Is there a gap in a qutrit chain with the moves 10 ↔ 20 and 11 ↔ 21 ↔ 22?

Each site of an infinite chain has the states |0⟩, |1⟩, |2⟩, and H = Σhᵢ, where hᵢ acts on 2 consecutive sites as P₁ + P₂ + P₃, with orthogonal projectors on
P₁: 3|10⟩ − |20⟩
P₂: 2|11⟩ − |21⟩ + |22⟩
P₃: the span of |01⟩, |02⟩, |12⟩
Bound Δ, the infimum of the positive spectrum over all finite defects and domain walls between zero-energy states.

All bounds are rounded outwards (lower ones down, upper ones up). The percentage width comes from the printed bounds, as does the percentage after “at least”, which is rounded down.

The moves conserve the count N(1) + N(2). Up to period 3, the repeating pattern on which no term acts is 0.

Upper bounds. H maps a finite defect in such patterns only to other shapes and positions of it, and any positive level among these is at least Δ. A search of hundreds of defects for low levels gave these examples:
- …000 101 000…, …000 201 000…, …000 102 000… and …000 202 000… form a closed class, which stays in place. On it 10H = [[38,−3,−3,0], [−3,30,0,−3], [−3,0,30,−3], [0,−3,−3,22]]. Here the lowest level is 2.
- …000 11 000…, …000 21 000…, …000 22 000… and …000 12 000… form a closed class, which stays in place. On it 30H = [[77,−10,10,−9], [−10,62,−14,0], [10,−14,38,0], [−9,0,0,63]]. Here the lowest level is at most 1.032, a root of 150x⁴ − 1200x³ + 3455x² − 4220x + 1824.
- …000 1 000… and …000 2 000… form a closed class, which stays in place. On it 10H = [[19,−3], [−3,11]]. Here the lowest level is 1.

On 3 sites, h₁+h₂ splits the strings on which it acts into connected classes:
001 (and 1 more with this spectrum): 1
010 020 (and 2 more with this spectrum): [[19,−3], [−3,11]]/10, eigenvalues 1, 2
011 021 022: [[10,−2,2], [−2,7,−1], [2,−1,7]]/6, eigenvalues 1 (×2), 2
012: 2
100 200: [[9,−3], [−3,1]]/10, eigenvalues 0, 1
110 120 210 220: [[47,−9,−10,10], [−9,33,0,0], [−10,0,32,−14], [10,0,−14,8]]/30, characteristic polynomial 150x⁴ − 600x³ + 755x² − 310x + 9, eigenvalues 0.0314, 0.831, 1.17, 1.97
111 112 121 122 211 212 221 222: [[8,0,−2,2,−2,0,2,0], [0,10,0,0,0,−2,0,2], [−2,0,7,−1,0,0,0,0], [2,0,−1,7,0,0,0,0], [−2,0,0,0,5,0,−3,2], [0,−2,0,0,0,7,0,−1], [2,0,0,0,−3,0,2,−1], [0,2,0,0,2,−1,−1,2]]/6, characteristic polynomial (x − 1)²(648x⁶ − 3888x⁵ + 8496x⁴ − 8064x³ + 2999x² − 238x + 2), eigenvalues 0.00952, 0.0935, 0.706, 1 (×2), …

A short certificate, checked exactly, is M = 0.65{h₂,h₃} + 0.35{h₃,h₄} + 0.6{h₁,h₃} + 0.4{h₂,h₄} + {h₁,h₄} + ΣᵢΣ_P aᵢ(P) Pᵢ ≥ 0, where h = ΣP:
projector | a₁, a₂, a₃, a₄ | 1 − Σa
P₁ | 0.1, 0.2, 0.2, 0.17 | 0.33
P₂ | 0.32, 0.44, −0.07, −0.02 | 0.33
P₃ | 0.02, 0.29, 0.35, 0.01 | 0.33
The anticommutators have total weight 1 at each distance up to 3, as in H², and farther terms commute and have products ≥ 0. So the translates of M add up to at most H² − 0.33H, and Δ ≥ 0.33.

Lower bounds. Let εₘ be the least nonzero level of m consecutive terms with open ends. Terms more than 1 apart commute, so their products are ≥ 0, and ‖h‖ ≤ 1. Squaring the block and adding its translates, as Knabe did, then gives Δ ≥ (mεₘ − 1)/(m − 1), which no length below makes positive. More flexibly, a semidefinite program makes Σᵢⱼhᵢhⱼ/(m − |i − j|) − γΣhᵢ/m + Y⊗1 − 1⊗Y ≥ 0 on the block, where Y acts on the excited states of m − 1 terms, within each class of strings that they connect. Over all translates Y cancels and only distant products are missing, so H² ≥ γH and Δ ≥ γ.
m | largest matrix | εₘ ≥ | in the class of | unknowns in Y | γ | seconds
2 | 8 | 0.00951 | 111 | 5 | fails (≈ −0.98) | 0.03
3 | 16 | 0.0313 | 1100 | 65 | 0.394 | 0.1
4 | 32 | 0.0313 | 11000 | 310 | 0.536 | 0.3
5 | 64 | 0.0313 | 110000 | 1481 | 0.715 | 2
6 | 128 | 0.0313 | 1100000 | 7174 | 0.881 | 90
7 | 256 | 0.0313 | 11000000 | – | not run | 0.6

What mattered at m = 5. Each version of that inequality is limited by a worst block state (uncertified), whose products at distance 0, 1, … add up to about the best γ, in units of its energy. With Y = 0 it has 50, 50, ≈0, ≈0, ≈0% of its energy on successive terms, whereas Y forces equal shares.
version | % of its energy in the leading parts of h | products by distance | γ
Y = 0 | P₁: 50, P₂: 46, P₃: 4 | 1.000, −1.211, ≈0, ≈0, ≈0 | none
no products beyond distance 1 | P₂: 51, P₃: 49 | 1.000, −0.815 | 0.185
full | P₃: 52, P₂: 48 | 1.000, −0.751, 0.202, 0.151, 0.114 | 0.715

So 0.881 ≤ Δ ≤ 1, a width of 12% of the upper bound. The level ε₇ ≤ 0.0314, with 50, 50, ≈0, ≈0, ≈0, ≈0, ≈0% of its energy on successive terms, lies at least 96% below Δ: the ends put it inside the bulk gap.